Proving the ground-state spin of a seven-site cluster with 10 bonds as a site energy varies

The seven sites have one orbital each, and the 10 bonds are 1–2–3–4–5–6, 1–4, 1–5, 1–7, 2–7 and 4–7. The Hamiltonian is H = −t Σ hᵢⱼ + U Σ nᵢ↑nᵢ↓, where hᵢⱼ = Σσ (c†ᵢσ cⱼσ + h.c.) hops along a bond. Here t = 1 and U = 6, so energies are in units of t.

Let H(λ) be this Hamiltonian with the energy of site 7 lowered by λ. E(S) is the finite model's lowest energy with six electrons and total spin S. Which spin is lowest at each point of 2 ≤ λ ≤ 5?

Lower bounds are rounded down, intervals where the spin is proved are rounded inwards, and those that contain a crossing outwards. Percentages come from the printed intervals.

Values on a grid prove nothing in between, but each E is a minimum of functions linear in λ, and so is concave. It therefore lies above the chord through any two lower bounds, between their points, and below the straight line ⟨H(λ)⟩ of any one trial state, whose slope is that state's occupation of the shifted sites, with a minus sign. The lower bounds below come from verified Cholesky factorizations (the numbers of multiplets are 490 for S = 0 and 588 for S = 1; 1 s in all), and the lines from the lowest state at each point, rounded upwards.

λ | E(0) ≥ | line above E(0) | E(1) ≥ | line above E(1) | other spins ≥
2 | −7.0959 | −5.1008 − 0.9974λ | −7.0665 | −5.0621 − 1.0021λ | −6.4937
3 | −8.1256 | −4.9409 − 1.0615λ | −8.1037 | −4.8857 − 1.0726λ | −7.5446
3.6 | −8.7745 | −4.8061 − 1.1023λ | −8.7611 | −4.7277 − 1.1203λ | −8.2059
4 | −9.2215 | −4.6883 − 1.1332λ | −9.2167 | −4.5834 − 1.1582λ | −8.6628
4.2 | −9.4499 | −4.6176 − 1.1505λ | −9.4505 | −4.4947 − 1.1799λ | −8.8969
4.5 | −9.7992 | −4.4918 − 1.1794λ | −9.8098 | −4.3348 − 1.2166λ | −9.2563
5 | −10.4034 | −4.1962 − 1.2414λ | −10.4362 | −3.975 − 1.2922λ | −9.8806

The lines above E(0) from λ = 2 and 3 meet at λ ≈ 2.49454, at a height of −7.5889. The nearest rival chord, under E(1), is at −7.5794 there and clears both ends too, so S = 0 on that whole interval. Between λ = 3 and 2, the chord under E(1) minus the line −4.9409 − 1.0615λ above E(0) goes from 0.0217 to −0.0026, which gives S = 0 from 3 down to 2.107. Between λ = 4.5 and 4.2, the chord under E(0) minus the line −4.3348 − 1.2166λ above E(1) goes from 0.0103 to −0.00538, which gives S = 1 from 4.5 down to 4.303. The points were chosen one at a time, each near the middle of a long stretch that was still open. Using every interval's chords and the lines from its two ends, they decide this much:

point added | proved | share of the range left open
2 and 5 | S = 0 on (2, 2.23); S = 1 on (4.83, 5) | 87%
4 | S = 0 on (2, 2.37) and (3.93, 4.05); S = 1 on (4.71, 5) | 74%
3 | S = 0 on (2, 3.42) and (3.79, 4.05); S = 1 on (4.71, 5) | 34%
4.5 | S = 0 on (2, 3.42) and (3.79, 4.08); S = 1 on (4.34, 5) | 21%
3.6 | S = 0 on (2, 4.08); S = 1 on (4.34, 5) | 8.7%
4.2 | S = 0 on (2, 4.156); S = 1 on (4.19, 5) | 1.1%

The singlet and the triplet cross somewhere in 4.156 ≤ λ ≤ 4.190. At λ = 4.2 their lines' slopes are −1.1505 and −1.1799, so raising λ favours the triplet.